A gap from dropping squares of the density: 7 electrons in 5 orbitals of the radical C=C[S]

The radical C₂H₃S (SMILES C=C[S], with its heavy atoms numbered from the left). It lies in the xy plane. Bond lengths in Å: C1–C2 1.34. We keep 7 electrons in 5 localized ROHF/6-31G* orbitals of the doublet, and freeze the other 24. Filled in the mean field: 1 = s(S), 2 = πz(C1–C2), 3 = p(S). Half filled: 4 = pz(C1) − pz(S). Empty: 5 = πz*(C1–C2).
H = Σ h_pq E_pq + ½ Σ (pq|rs) (E_pq E_rs − δ_qr E_ps), where E_pq = a†_p↑ a_q↑ + a†_p↓ a_q↓. It is defined by these rounded integrals, in millihartree, with h_pq = h_qp and (pq|rs) = (qp|rs) = (rs|pq). Any others are small, and are set to zero.
h11 = −2977, h22 = −2057, h33 = −2545, h44 = −2426, h55 = −1659, h13 = −10, h24 = 268, h25 = 147, h45 = 167
(11|11) = 556, (11|22) = 231, (11|33) = 462, (11|44) = 431, (11|55) = 216, (22|22) = 419, (22|33) = 251, (22|44) = 277, (22|55) = 437, (33|33) = 466, (33|44) = 389, (33|55) = 235, (44|44) = 412, (44|55) = 267, (55|55) = 487
(12|12) = 7, (13|13) = 92, (14|14) = 84, (15|15) = 6, (23|23) = 3, (24|24) = 51, (25|25) = 117, (34|34) = 23, (35|35) = 1, (45|45) = 35
(11|24) = −80, (11|25) = −16, (11|45) = −63, (22|13) = 5, (22|24) = 48, (22|25) = −33, (22|45) = 23, (33|24) = −64, (33|25) = −24, (33|45) = −47, (44|24) = −58, (44|25) = −9, (44|45) = −40, (55|13) = 4, (55|24) = 65, (55|25) = −17, (55|45) = 40
(12|14) = −23, (12|15) = 5, (13|24) = 2, (13|25) = 5, (13|45) = 2, (14|15) = −21, (14|34) = −1, (23|34) = −8, (23|35) = 1, (24|25) = 20, (24|45) = 35, (25|45) = 41, (34|35) = −5

The aim is a proved window on the lowest doublet level of one symmetry, with a gap that comes from an operator below H whose levels can be written down. The exact low levels and their states were computed first, by diagonalization. No proof relies on them, but they were used to pose the problem, and help to choose the symmetry, where to start, which bounds to try or keep and when to stop. A ket such as |2u2du⟩ is the normalized, spin-adapted configuration with those occupations n1, n2, …, where u and d are single electrons that raise and lower the running spin by ½ (Condon–Shortley phases, creators in orbital order). Numbers are shown rounded, so 0.00 need not be exactly zero, and bounds are rounded outwards. Any number whose inputs aren't all shown comes from unrounded values, and a list of the lowest or largest may stop within a tie.

Setting up
Every term of H conserves the parity of n1 + n3. E₁ ≤ E₂ ≤ … are the levels of H on the 20 doublet configurations of 7 electrons with n1 + n3 even.
Measure energies from ⟨222u0|H|222u0⟩ = −10535. The mean field of |222u0⟩, F_pq = h_pq + Σ_r n_r [(pq|rr) − ½(pr|rq)], has F11 = −745, F22 = −432.5, F33 = −370.5, F44 = −184, F55 = 242.5, F24 = 30 and F45 = −21, with the rest at most 1.5 in size.
The lowest diagonal energies:
  |222u0⟩ at 0
  ⟨2u220|H|2u220⟩ = F44 − F22 + ½(44|44) − (22|44) + ½(24|24) = −184 + 432.5 + ½·412 − 277 + ½·51 = 203
  ⟨2u2du|H|2u2du⟩ = F55 − F22 − (22|55) + 1.5(24|24) + ½(25|25) = 242.5 + 432.5 − 437 + 1.5·51 + ½·117 = 373 (πz → πz*)
  ⟨2220u|H|2220u⟩ = F55 − F44 + ½(44|44) − (44|55) + ½(45|45) = 242.5 + 184 + ½·412 − 267 + ½·35 = 383
  |2u2ud⟩ at 423, |2202u⟩ at 497

A trial state for E₁
Let ψ be the normalized lowest state in a trial space of selected configurations, with the mean μ (an upper bound), the residual r = (H − μ)ψ and the variance σ² = |r|². Select |222u0⟩. Then μ = 0.0 and σ² = 18100. Adding a configuration f, with residual r and Δ = H_ff − μ, should lower μ by the second-order gain √(Δ²/4 + r²) − Δ/2 ≈ r²/Δ. Each addition cancels its share of σ², but brings new residuals.
Candidates to add:
  |2u2ud⟩: r = −23.3, Δ = 423, gain 1.3, share 3%
  |2u2du⟩: r = 36.1, Δ = 373, gain 3.5, share 7%
  |2u202⟩: r = −41, Δ = 790, gain 2.1, share 9%
  |202u2⟩ (πz² → πz*²): r = 117, Δ = 742, gain 18, share 76%
Add |2u2du⟩ and |202u2⟩, the best two of these for μ. Then μ = −22.75 and σ² = 4680. Choosing by share gives μ = −21.9, σ² = 3380. If the first level is E and the second is at least β > μ, then ⟨(H − E)(H − β)⟩ ≥ 0 gives Temple's bound E ≥ μ − σ²/(β − μ), whose last term is the loss.

Dropping every square
For any occupations ν, put ρ_pp = n_p − ν_p and, for p < q, ρ_pq = E_pq + E_qp. With a and b running over these pairs, H = c + Σ u_a ρ_a + W, where W = ½ Σ (a|b) ρ_a ρ_b and u_pq = h_pq + Σ_r [ν_r (pq|rr) − ½(pr|rq)]. Any part of W with a positive definite matrix is a sum of squares and can be dropped, as in Onsager's argument.
Take ν from |222u0⟩, so that u_pq = F_pq + ½ Σ_r (ν_r − 1)(pr|rq):
  u11 = −745 + ½(556 + 7 + 92 − 6) = −420.5
  u22 = −432.5 + ½(7 + 419 + 3 − 117) = −276.5
  u33 = −370.5 + ½(92 + 3 + 466 − 1) = −90.5
  u44 = −184 + ½(84 + 51 + 23 − 35) = −122.5
  u55 = 242.5 + ½(6 + 117 + 1 − 487) = 61
  u45 = −21 + ½(−21 + 20 − 5 − 40) = −44
  u13 = 0.5, u24 = 18, u25 = −3.5
There W has the mean ½ Σ (pq|pq)⟨ρ_pq²⟩ = ½·84 + 6 + ½·51 + 117 + ½·23 + 1 + ½·35 = 220.5, so c = −220.5. The rounded matrix (a|b) is positive definite, by an exact check, once 1 is added to each (pq|pq) with p < q. As ρ_pq² ≤ 4, this shows that W ≥ −½·1·4·10 = −20. That leaves the one-electron operator 1457 + Σ u_pq E_pq. Rotating the orbitals within each symmetry to diagonalize u turns its diagonal into −420.5, −278.6, −90.5, −130.6 and 71.2. The lowest fillings in this sector:
  22210, one doublet: 1457 − 2·420.5 − 2·278.583 − 2·90.5 − 130.58 = −252.75
  22021, one doublet: −252.75 + 2·90.5 − 130.6 + 71.16 = −131.2
  21220, one doublet: −252.7 + 278.6 − 130.6 = −104.7
So E₁ ≥ −253 and E₂ ≥ −132. With β = −132, which isn't above μ, there's no bound yet.

Keeping the Coulomb terms
For a diagonal bound, keep back C = ½κ Σ (pp|qq) ρ_pp ρ_qq − ½η Σ ρ_pp² from W, and borrow ½ε ρ_pq² for each p < q, with ε large enough that the rest is positive definite given Σ ρ_pp = 0. Since ρ_pq is at most m = 2 − |n_p + n_q − 2| in size, H is at least the diagonal B = c + Σ u_pp ρ_pp + C − Σ |u_pq| m − ½ε Σ m². Scan 21 pairs of κ and η. With β for level 2 of B, these rows have the best pair and some others:
  κ = 0 and η = 0: ε = 1, β = −184
  κ = 0.5 and η = 0: ε = 55.5, β = −551
  κ = 0.8 and η = 0: ε = 230, β = −2071
  κ = 1 and η = 5: ε = 5375, β = −48378
  κ = 1 and η = 10: ε = 2650.5, β = −23862.5
  κ = 1 and η = 20: ε = 1289, β = −11619
  κ = 1 and η = 40: ε = 608.5, β = −5514.5
With κ = 0 and η = 0, an exact check allows ε = 1, and B is lowest in this sector for these occupations:
  22210, one doublet: −220.5 + 0 + 0 − 69 − 8 = −297.5
  21220, one doublet: −220.5 + 154 + 0 − 109.5 − 8 = −184
  22021, one doublet: −220.5 + 119.5 + 0 − 48.5 − 8 = −157.5
So E₁ ≥ −298 and E₂ ≥ −184. With β = −184, which isn't above μ, there's no bound yet.

Giving the squares back to the lowest configurations
On |222u0⟩, |2u220⟩, |2202u⟩, |2220u⟩, |2u2ud⟩, |2u2du⟩ and |220u2⟩, B is −297.5, −184, −157.5, −128.5, −23, −23 and 11.5, whereas H_ff is 0, 203, 497, 383, 423, 373 and 1241. On the rest, B ≥ 171. Of five such sets of lowest configurations that were tried, this one best combines a wide gap with a small matrix.
Let i and j run over a model space, and on the span of the other configurations let H be at least a diagonal matrix with entries b_f > e. Completing the square in their amplitudes folds them into the effective Hamiltonian M_ij = H_ij − Σ_f H_if H_fj/(b_f − e) (Löwdin's partitioning). As H − e has no more negative eigenvalues than M − e, and M falls as e rises, level k is at least the lesser of e and M's k-th eigenvalue.
Fold into |222u0⟩, |2u220⟩, |2202u⟩, |2220u⟩, |2u2ud⟩, |2u2du⟩ and |220u2⟩, with b_f = B_f and e = 75. This e is a round value near the best one, which was found numerically. The largest terms:
  |2u202⟩: couplings −41, 35, 0, −11, 20, −40, 8; H_ff = 790, b_f − e = 108
  |2u022⟩: couplings 0, 1, −7, 0, 6.1, −3.5, −210; H_ff = 930, b_f − e = 131
  |2022u⟩: couplings −20, 8, 3, 51, 50, −3.5, 0; H_ff = 538, b_f − e = 104.5
  |202u2⟩: couplings 117, −41, 0, −20, 0, −49, 3; H_ff = 742, b_f − e = 302.5
  |0222u⟩: couplings 21, −5, 92, 84, 0, 33, 0; H_ff = 1356, b_f − e = 427.5
  |022u2⟩: couplings 6, 0, 0, 21, 6.1, 3.5, 92; H_ff = 2166, b_f − e = 596.5
  |0u222⟩: couplings 0, 6, 0, 0, 26, −15, 0; H_ff = 1788, b_f − e = 791
Then:
  M11 = 0 − 117²/302.5 − 41²/108 − 20²/104.5 − … = −66
  M22 = 203 − 35²/108 − 41²/302.5 − 8²/104.5 − … = 185
  M33 = 497 − 92²/427.5 − 7.1²/96.5 − 7²/131 − … = 476
  M44 = 383 − 51²/104.5 − 84²/427.5 − 20²/302.5 − … = 338
  M12 = −1 + 117·41/302.5 + 41·35/108 + 20·8/104.5 + … = 30
M's lower triangle:
  |222u0⟩: −66
  |2u220⟩: 30, 185.4
  |2202u⟩: 1, −0.1, 476
  |2220u⟩: 8, −37, 3, 338
  |2u2ud⟩: −6, −64, −1, −73, 394
  |2u2du⟩: 38, 66.3, 4, 134, 81, 347
  |220u2⟩: 2, −1, −99, 3, 9, −2, 889
Its lowest eigenvalues are −72, 76, 266, 447 and 453. So E₂ ≥ 75. With β = 75, E₁ ≥ −22.75 − 4680/97.75 = −71.
Keeping squares within bonds was also tried, but no square gains enough to keep.

Improving the trial state for E₁
Candidates to add:
  |2u2ud⟩: r = −0.982·23.3 − 0.109·71 = −30.6, Δ = 446, gain 2.1, share 20%
  |2u202⟩: r = −0.982·41 − 0.157·100 + 0.11·40 = −51.6, Δ = 813, gain 3.3, share 57%
  |2022u⟩: r = −0.982·20 − 0.157·27 + 0.11·3.5 = −23.5, Δ = 561, gain 0.98, share 12%
  |0222u⟩: r = 0.982·21 − 0.11·33 = 17, Δ = 1379, gain 0.21, share 6%
Add |2u2ud⟩, |2u202⟩ and |2022u⟩, the best three of these for the window. Then μ = −28.9 and σ² = 618. So E₁ ≥ −28.87 − 618/104 = −34.9.

Result
So E₁ lies in [−34.9, −28.8], a window of 6.1. Diagonalization gives E₁ = −30.10 and E₂ = 110 (computed).
Temple's loss with each β, for the states with σ² = 4680 and 618:
  no squares kept, β = −132: no bound
  Coulomb terms, β = −184: no bound
  folding, β = 75: 48 and 5.95
  the exact E₂, β = 110: 35 and 4.5

A second case: the π electrons of the radical C=C[S] with its C2–S bond stretched to 2.65 Å

The radical C₂H₃S (SMILES C=C[S], with its heavy atoms numbered from the left), with its C2–S bond stretched from 1.71 to 2.65 Å. Bond lengths in Å: C1–C2 1.34. We keep 3 electrons in 3 localized ROHF/cc-pVDZ orbitals of the doublet, and freeze the other 28. Filled in the mean field: 1 = π(C1–C2). Half filled: 2 = p(S). Empty: 3 = π*(C1–C2).
Now H has these integrals:
h11 = −1036, h22 = −764, h33 = −743, h12 = 1, h13 = 29, h23 = 12
(11|11) = 454, (11|22) = 167, (11|33) = 463, (22|22) = 478, (22|33) = 167, (33|33) = 501
(12|12) = 2, (13|13) = 136, (23|23) = 1
(11|12) = −15, (11|13) = −7, (11|23) = −8, (22|12) = 14, (22|13) = −22, (22|23) = 13, (33|12) = −15, (33|13) = 3, (33|23) = −10
(12|13) = −5, (12|23) = 1, (13|23) = −8

The aim is a proved window on the lowest doublet level, with a gap that comes from an operator below H whose levels can be written down. Again the exact levels and states were used to pose the problem, and help to choose where to start, which bounds to try or keep and when to stop.

Setting up
E₁ ≤ E₂ ≤ … are the levels of H on the 8 doublet configurations of 3 electrons.
Measure energies from ⟨2u0|H|2u0⟩ = 2h11 + h22 + (11|11) + 2(11|22) − (12|12) = −2·1036 − 764 + 454 + 2·167 − 2 = −2050. The mean field of |2u0⟩ has F11 = −416, F22 = −193 and F33 = 213.5, with the rest at most 7.5 in size.
The lowest diagonal energies:
  |2u0⟩ at 0
  ⟨udu|H|udu⟩ = F33 − F11 − (11|33) + 1.5(12|12) + ½(13|13) = 213.5 + 416 − 463 + 1.5·2 + ½·136 = 237.5 (π → π*)
  ⟨u20|H|u20⟩ = F22 − F11 + ½(22|22) − (11|22) + ½(12|12) = −193 + 416 + ½·478 − 167 + ½·2 = 296 (π → p(S))
  ⟨uud|H|uud⟩ = F33 − F11 − (11|33) − ½(12|12) + 1.5(13|13) + (23|23) = 213.5 + 416 − 463 − ½·2 + 1.5·136 + 1 = 370.5

A trial state for E₁
Select |2u0⟩. Then μ = 0.0 and σ² = 18590.
Candidates to add:
  |0u2⟩ (π² → π*²): r = 136, Δ = 634, gain 28, share 99.5%
Add it. Then μ = −27.9 and σ² = 224.

Dropping every square
Take ν from |2u0⟩, so that u_pq = F_pq + ½ Σ_r (ν_r − 1)(pr|rq):
  u11 = −416 + ½(454 − 136) = −257
  u22 = −193 + ½(2 − 1) = −192.5
  u33 = 213.5 + ½(136 − 501) = 31
  u12 = −10.5, u13 = −5.5, u23 = 10
There W has the mean ½ Σ (pq|pq)⟨ρ_pq²⟩ = ½·2 + 136 + ½ = 137.5, so c = −137.5. The rounded matrix (a|b) is positive definite, by an exact check, once 0.5 is added to each (pq|pq) with p < q. As ρ_pq² ≤ 4, this shows that W ≥ −½·0.5·4·3 = −3. That leaves the one-electron operator 566 + Σ u_pq E_pq. Rotating the orbitals to diagonalize u turns its diagonal into −258.7, −191.4 and 31.6. The lowest fillings in this sector:
  210, one doublet: 566 − 2·258.7 − 191.4 = −142.8
  120, one doublet: −142.8 + 258.72 − 191.35 = −75.4
  201, one doublet: −142.8 + 191.35 + 31.57 = 80.1
So E₁ ≥ −143 and E₂ ≥ −76. With β = −76, which isn't above μ, there's no bound yet.

Keeping squares within bonds
To keep more, split the orbitals into pieces, and keep back from W some squares within single pieces. Borrow ½ε ρ_pq² for each pair across pieces, with ε the least whole number that makes the rest positive definite given Σ ρ_pp = 0. For such a pair u ρ_pq − ½ε ρ_pq² ≥ −(|u| + ε) m, where m can be n_p + n_q, 2 or 4 − n_p − n_q, and we take these for ν_p + ν_q below, at and above 2. What remains is a sum of independent pieces, whose levels add.
The pieces are (1,3) and orbital 2. With nothing kept, ε = 1 and level 2 is β = −107, with one electron in (1,3) and two electrons in orbital 2. Each round scans a grid of multiples for each square, and a grid of changes to all of them at once. Each row is the best of one scan.
Changing these multiples of squares, with any others as they were (a negative one is borrowed):
  55ρ13²: ε = 3, β = −58
  150(ρ11 + ρ33)²: ε = 3, β = 37
  60ρ13² and 50(ρ11 + ρ33)²: ε = 6, β = −12
Keep 150(ρ11 + ρ33)². Level 2 then has one electron in (1,3) and two electrons in orbital 2.
Changing these multiples of squares:
  55ρ13²: ε = 5, β = 86
  100(ρ11 + ρ33)²: ε = 2, β = −10
  40ρ13² and 175(ρ11 + ρ33)²: ε = 4, β = 93.5
Keep 40ρ13² and 175(ρ11 + ρ33)². Level 2 then has the triplet of (1,3). Another round finds nothing worth keeping.
Keeping 40ρ13² + 175(ρ11 + ρ33)², an exact check allows ε = 4. The pairs across pieces take c to −166 and the u_pp to −242.5, −192 and 17. Each piece's levels, for 0, 1, 2, … electrons:
  (1,3): 1185; 457, 717; singlets 68, 419, 611 and triplet 259.5; 232, 492; 734
  orbital 2: 192; 0; −192
The lowest sums that can be a doublet:
  nothing excited: −166 + 67.8 + 0 = −98.2
  the triplet of (1,3): −166 + 259.5 + 0 = 93.5
  one electron in (1,3) and two electrons in orbital 2: −166 + 457.4 − 192 = 99.4
So E₁ ≥ −99 and E₂ ≥ 93. With β = 93, E₁ ≥ −27.94 − 224/121 = −29.80.
Keeping the Coulomb terms was also tried, and gives β = 59 in the best try (computed), so it isn't used. Treating the lowest few configurations exactly was also tried, and gives β = 160 in the best try (computed), but the simpler bounds above are kept.

Improving the trial state for E₁
Candidates to add:
  |uud⟩: r = 0.20·11 = 2.2, Δ = 398, gain 0.012, share 2%
  |udu⟩: r = 0.201·7.8 + 0.980·1.41 = 2.95, Δ = 265, gain 0.033, share 4%
  |u02⟩ (π p(S) → π*²): r = 0.980·8 + 0.201·21 = 12.1, Δ = 847, gain 0.17, share 65%
  |02u⟩ (π² → p(S) π*): r = 0.980·5 + 0.20·15 = 7.9, Δ = 618, gain 0.10, share 28%
Add |u02⟩ and |02u⟩, the best two of these for the window. Then μ = −28.216 and σ² = 15.4. So E₁ ≥ −28.2158 − 15.4/121.2 = −28.343.

Result
So E₁ lies in [−28.343, −28.215], a window of 0.128. Diagonalization gives E₁ = −28.2546 and E₂ = 160 (computed).
Temple's loss with each β, for the states with σ² = 224 and 15.4:
  no squares kept, β = −76: no bound
  squares within bonds, β = 93: 1.9 and 0.13
  the exact E₂, β = 160: 1.2 and 0.082